Classical spins with Kitaev terms on the hyperoctagon lattice, with J₁ and K₁

The infinite hyperoctagon lattice has sites (1,0,−1), (0,0,0), (−1,1,0), (0,−1,1), repeated with periods (2,2,2), (2,−2,2) and (−2,2,2), with metric R² = x² + y² + z². Each site has a classical unit vector S in three dimensions, and each pair of class 1 has the energy J₁ S·S′ + K₁ S_γS′_γ. For the separation (x, y, z) from S to S′, n is the shortest integer vector along it, and γ is the axis on which n vanishes.

class | R² | example | pairs per site
1 | 2 | (0,0,0) to (−1,1,0) | 3/2

Bound the ground-state energy per site, E₀, for (J₁, K₁) = (1, −1), (−1, −1), (5, −1) and (−1, 4).

Lower bounds given as decimals are rounded down. Gaps come from the printed bounds.

The Luttinger–Tisza method relaxes |S| = 1 on every site to ⟨|S|²⟩ = 1 on average. The energy is then a quadratic form in Fourier modes, so E₀ ≥ min λ(k), where λ is the lowest eigenvalue of Λ = ½ Σ M e^(ik·r), summed over the separations r from one sublattice to another, with M the matrix of a bond S·MS′. Here k·r = ux + vy + wz, and the sublattices are those of (0,0,0), (0,−1,1), (1,0,−1) and (−1,1,0). The nonzero upper entries are
Λ(1x,2x) = (1/2)J₁ e^(i(−v+w)) + (1/2)K₁ e^(i(−v+w))
Λ(1x,3x) = Λ(1z,3z) = (1/2)J₁ e^(i(u−w))
Λ(1x,4x) = Λ(1y,4y) = (1/2)J₁ e^(i(−u+v))
Λ(1y,2y) = Λ(1z,2z) = (1/2)J₁ e^(i(−v+w))
Λ(1y,3y) = (1/2)J₁ e^(i(u−w)) + (1/2)K₁ e^(i(u−w))
Λ(1z,4z) = (1/2)J₁ e^(i(−u+v)) + (1/2)K₁ e^(i(−u+v))
Λ(2x,3x) = Λ(2y,3y) = (1/2)J₁ e^(i(−u−v))
Λ(2x,4x) = Λ(2z,4z) = (1/2)J₁ e^(i(u+w))
Λ(2y,4y) = (1/2)J₁ e^(i(u+w)) + (1/2)K₁ e^(i(u+w))
Λ(2z,3z) = (1/2)J₁ e^(i(−u−v)) + (1/2)K₁ e^(i(−u−v))
Λ(3x,4x) = (1/2)J₁ e^(i(−v−w)) + (1/2)K₁ e^(i(−v−w))
Λ(3y,4y) = Λ(3z,4z) = (1/2)J₁ e^(i(−v−w))

Symmetric points of the zone, with some exact eigenvalues, are:
k₁ = (0°, 0°, 0°): (−J₁ − K₁)/2 (×6), (K₁ − J₁)/2 (×3), (3J₁ + K₁)/2 (×3)
k₂ = (90°, 0°, 0°): (−3J₁ − K₁)/2 (×3), (J₁ − K₁)/2 (×3), (J₁ + K₁)/2 (×6)
k₃ = (45°, 45°, 0°): (−J₁ − K₁)/2, (J₁ + K₁)/2, and ten more
k₄ = (45°, 45°, 45°)

For (1, −1), the largest singular value of M is 1 in class 1, so term by term E₀ ≥ −(3/2)·1 = −3/2.
In floating point, λ = −1, −1, −1, −0.7071 at the symmetric points. The least found is −1, at k₁, k₂ and k₃. A grid of N steps along each reciprocal period misses at most B(2π/N)²/8, where B sums bounds on Λ's second derivatives in those phases. With B = 15/32, the grids N = 8, 32 (refined only where needed, in interval arithmetic) each have the least λ = −1, and so prove E₀ ≥ −1.037, −1.0023, in 5 s.
Collinear spins with periods (2,2,2), (2,−2,2), (−2,2,2), pointing along [0,0,−1] at (0,0,0), (3,1,0); [0,0,1] at (0,3,1), (1,0,3), have energies per site, coupling by coupling, of (−1/2, −1/2) and E = −1. So −1.0023 ≤ E₀ ≤ −1. Relative to the size of the upper bound, the gaps were 50% (terms) and 0.23% (Luttinger–Tisza, all from the grid and rounding).

For (−1, −1), the largest singular value of M is 2 in class 1, so term by term E₀ ≥ −(3/2)·2 = −3.
Here λ = −2, −1, −1.5811, −1.2247 at the symmetric points. The least found is −2, at k₁. With B = 15/16, the grids N = 8, 64, 8192 each have the least λ = −2, and so prove E₀ ≥ −2.073, −2.0012, −2.0001, in 1 s.
Parallel spins along (0,−1,0) have energies (−3/2, −1/2) and E = −2. So −2.0001 ≤ E₀ ≤ −2. The gaps were 50% (terms) and 0.0050% (Luttinger–Tisza, all from the grid and rounding).

For (5, −1), the largest singular value of M is 5 in class 1, so term by term E₀ ≥ −(3/2)·5 = −15/2.
Here λ = −3, −7, −5.3852, −4.0620 at the symmetric points. The least found is −7, at k₂. With B = 87/32, the grids N = 8, 64, 8192 each have the least λ = −7, and so prove E₀ ≥ −7.21, −7.0033, −7.0001, in 0.8 s.
Collinear spins with periods (4,0,0), (0,4,0), (0,0,4), pointing along [0,1,0] at (0,0,0), (3,2,1), (1,3,2), (2,1,3); [0,−1,0] at (3,1,0), (0,3,1), (1,0,3), (2,2,2), have energies (−15/2, 1/2) and E = −7. So −7.0001 ≤ E₀ ≤ −7. The gaps were 7.1% (terms) and 0.0014% (Luttinger–Tisza, all from the grid and rounding).

For (−1, 4), the largest singular value of M is 3 in class 1, so term by term E₀ ≥ −(3/2)·3 = −9/2.
Here λ = −3/2, −5/2, −2.0616, −1.6583 at the symmetric points. The least found is −5/2, at k₂. With B = 21/16, the grids N = 8, 64, 8192 each have the least λ = −5/2, and so prove E₀ ≥ −2.61, −2.5016, −2.5001, in 0.9 s.
Collinear spins with periods (4,0,0), (0,4,0), (0,0,4), pointing along [0,0,1] at (0,0,0), (0,3,1), (1,0,3), (1,3,2); [0,0,−1] at (3,1,0), (3,2,1), (2,2,2), (2,1,3), have energies (−1/2, −2) and E = −5/2. So −2.5001 ≤ E₀ ≤ −5/2. The gaps were 80% (terms) and 0.0040% (Luttinger–Tisza, all from the grid and rounding).